Order of two Bloch levels at Γ in a body-centred tetragonal lattice with space group I4̄c2

A particle in the infinite continuum has H = −∇² + V, with

V = −0.8 C₁ + 0.3 C₂ + 0.4 C₃
C₁ = cos 2z
C₂ = cos 2x sin 2z − cos 2y sin 2z
C₃ = sin 2x sin y cos z − sin x sin 2y cos z

The coordinates are the phases bᵢ·r of the conventional cell's reciprocal basis, so ∇² = ∂x² + ∂y² + 0.25∂z², with energies in units of ħ²b₁²/2m. Reciprocal vectors G = (h, j, l) have integer entries with h + j + l even, and |G|² = h² + j² + 0.25l².

At Bloch vector k = (0, 0, 0), sector A is even under (x, y, z) → (−x, y, z + π) and (−y, −x, −z + π). Sector B is even under (−x, y, z + π), and odd under (−y, −x, −z + π). Bound their lowest levels, E_A and E_B, and Δ = E_B − E_A.

Bounds are rounded outwards (lower ones down, upper ones up). Percentages, and bounds on Δ for this V, come from the printed numbers.

Term by term V ≥ −(0.8×1 + 0.3×2 + 0.4×2) = −2.2, and subdividing the cell proves V ≥ v = −1.42.

Sector A has symmetrized waves of kinetic energy 0, 1, 2, …, of which seven are needed.

function | kinetic energy t | mean square
f₁ = 1 | 0 | 1
f₂ = cos 2z | 1 | 1/2
f₃ = cos 4z | 4 | 1/2
f₄ = cos 2x sin 2z − cos 2y sin 2z | 5 | 1/2
f₅ = sin 2x sin y cos z − sin x sin 2y cos z | 5.25 | 1/4
f₆ = sin 2x sin y cos 3z − sin x sin 2y cos 3z | 7.25 | 1/4
f₇ = cos 2x sin 4z − cos 2y sin 4z | 8 | 1/2

C₁f₁ = f₂
C₂f₁ = f₄
C₃f₁ = f₅
Vf₁ = −0.8 f₂ + 0.3 f₄ + 0.4 f₅
C₁f₂ = (1/2) f₁ + (1/2) f₃
C₂f₂ = (1/2) f₇
C₃f₂ = (1/2) f₅ + (1/2) f₆
Vf₂ = −0.4 f₁ − 0.4 f₃ + 0.2 f₅ + 0.2 f₆ + 0.15 f₇

So f₁ has energy θ = 0, and squared couplings (after normalization) w₂ = 0.8²/2 = 0.32, w₄ = 0.3²/2 = 0.045 and w₅ = 0.4²/4 = 0.04. Orthogonal to f₁ and f₂, H ≥ t + v ≥ 2 − 1.42 = 0.58. So E = −0.29 is a lower bound if the Schur complement of H − E on f₁ and f₂ is nonnegative. Each other function lowers that by at most the product of its couplings over t + v − E, which leaves [[a, b], [b, c]], with
a = 0.29 − 0.045/3.87 − 0.04/4.12 ≥ 0.2686
c = 0.645 − 0.08/2.87 − 0.01/4.12 − 0.01/6.12 − 0.01125/6.87 ≥ 0.6114
|b| = |−0.4 − 0.02/4.12| ≤ 0.4049
As a > 0 and ac ≥ b², E_A ≥ −0.29. From above, f₁ + u f₂ has energy (−0.8 u + 0.5 u²)/(1 + 0.5 u²), and u = 0.64 gives E_A ≤ −0.254.

Sector B starts at t = 1, 3, 4, …, of which ten are needed.

function | t | mean square
g₁ = sin 2z | 1 | 1/2
g₂ = cos 2x − cos 2y | 4 | 1
g₃ = sin 4z | 4 | 1/2
g₄ = cos 2x cos 2z − cos 2y cos 2z | 5 | 1/2
g₅ = sin 2x sin y sin z − sin x sin 2y sin z | 5.25 | 1/4
g₆ = sin 2x sin y sin 3z − sin x sin 2y sin 3z | 7.25 | 1/4
g₇ = cos 2x cos 4z − cos 2y cos 4z | 8 | 1/2
g₈ = sin 6z | 9 | 1/2
g₉ = sin 2x sin y sin 5z − sin x sin 2y sin 5z | 11.25 | 1/4
g₁₀ = cos 2x cos 6z − cos 2y cos 6z | 13 | 1/2

C₁g₁ = (1/2) g₃
C₂g₁ = (1/2) g₂ − (1/2) g₇
C₃g₁ = (1/2) g₅ + (1/2) g₆
Vg₁ = 0.15 g₂ − 0.4 g₃ + 0.2 g₅ + 0.2 g₆ − 0.15 g₇
C₁g₃ = (1/2) g₁ + (1/2) g₈
C₂g₃ = (1/2) g₄ − (1/2) g₁₀
C₃g₃ = (1/2) g₆ + (1/2) g₉
Vg₃ = −0.4 g₁ + 0.15 g₄ + 0.2 g₆ − 0.4 g₈ + 0.2 g₉ − 0.15 g₁₀

Here θ = 1, and w₂ = 0.15²×2 = 0.045, w₃ = 0.4² = 0.16, w₅ = 0.2²/2 = 0.02, w₆ = 0.2²/2 = 0.02 and w₇ = 0.15² = 0.0225. Keeping g₁ and g₃, with E = 0.904 below 3 − 1.42:
a = 0.096 − 0.045/1.676 − 0.02/2.926 − 0.02/4.926 − 0.0225/5.676 ≥ 0.0542
c = 3.096 − 0.0225/2.676 − 0.02/4.926 − 0.16/6.676 − 0.02/8.926 − 0.0225/10.676 ≥ 3.0552
|b| = |−0.4 − 0.02/4.926| ≤ 0.4041
As a > 0 and ac ≥ b², E_B ≥ 0.904. From above, g₁ + u g₃ has energy (1 − 0.8 u + 4 u²)/(1 + u²), and u = 0.13 gives E_B ≤ 0.948.

So far 1.158 ≤ Δ ≤ 1.238, which already puts A lower. Now let P project on a sector's n functions of least kinetic energy, listed above or not. Ritz's upper bound ignores the rest. Schur's lower bound keeps the couplings to them, but lowers V to −1.42 among them. Aronszajn's lowers W = V + 1.42 ≥ 0 to WP(PWP)⁻¹PW, and also bounds the second level, which Temple's inequality needs.

sector | n | Ritz (upper) | Schur | Aronszajn | Temple | (upper − best lower)/splitting | time
A | 1 | 0.00 | −0.82 | −0.68 | −0.91 | 57% | 4 ms
A | 3 | −0.254 | −0.290 | −0.288 | −0.347 | 2.8% | 4 ms
A | 8 | −0.268 | −0.284 | −0.284 | −0.315 | 1.3% | 4 ms
A | 18 | −0.281060 | −0.281106 | −0.281105 | −0.281432 | 0.0037% | 7 ms
A | 42 | −0.2810947 | −0.2811018 | −0.2811018 | −0.2811814 | 0.00059% | 11 ms
B | 1 | 1.00 | 0.86 | 0.87 | 0.53 | 11% | 4 ms
B | 4 | 0.934 | 0.915 | 0.916 | 0.895 | 1.5% | 5 ms
B | 9 | 0.9282 | 0.9180 | 0.9183 | 0.9016 | 0.82% | 5 ms
B | 21 | 0.92021 | 0.92009 | 0.92009 | 0.91960 | 0.010% | 7 ms
B | 47 | 0.9201104 | 0.9201084 | 0.9201084 | 0.9200914 | 0.00017% | 11 ms

Hence 1.2012031 ≤ Δ ≤ 1.2012122, and A is lower. Among all the levels at this k (uncertified), E_A is band 1 and E_B is band 6.

First-order perturbation theory gives Δ = 1. Second order gives 0 − 0.32/1 − 0.045/5 − 0.04/5.25 ≈ −0.336619 for A, which is provably too low, by about 4.6% of |Δ|. For B it gives 1 − 0.205/3 − 0.02/4.25 − 0.02/6.25 − 0.0225/7 ≈ 0.920546, which is provably too high, by about 0.036% of |Δ|.

By Hellmann–Feynman, ⟨C⟩ is a level's slope in that term's amplitude. Every term has mean 0 in f₁ and g₁. The means in the converged states are uncertified, and the last column is proved.

term | mean in state A | in state B | Δ without the term
C₁ | 0.55 | 0.13 | [0.990, 0.991]
C₂ | −0.05 | −0.12 | [1.21, 1.22]
C₃ | −0.06 | −0.04 | [1.19, 1.20]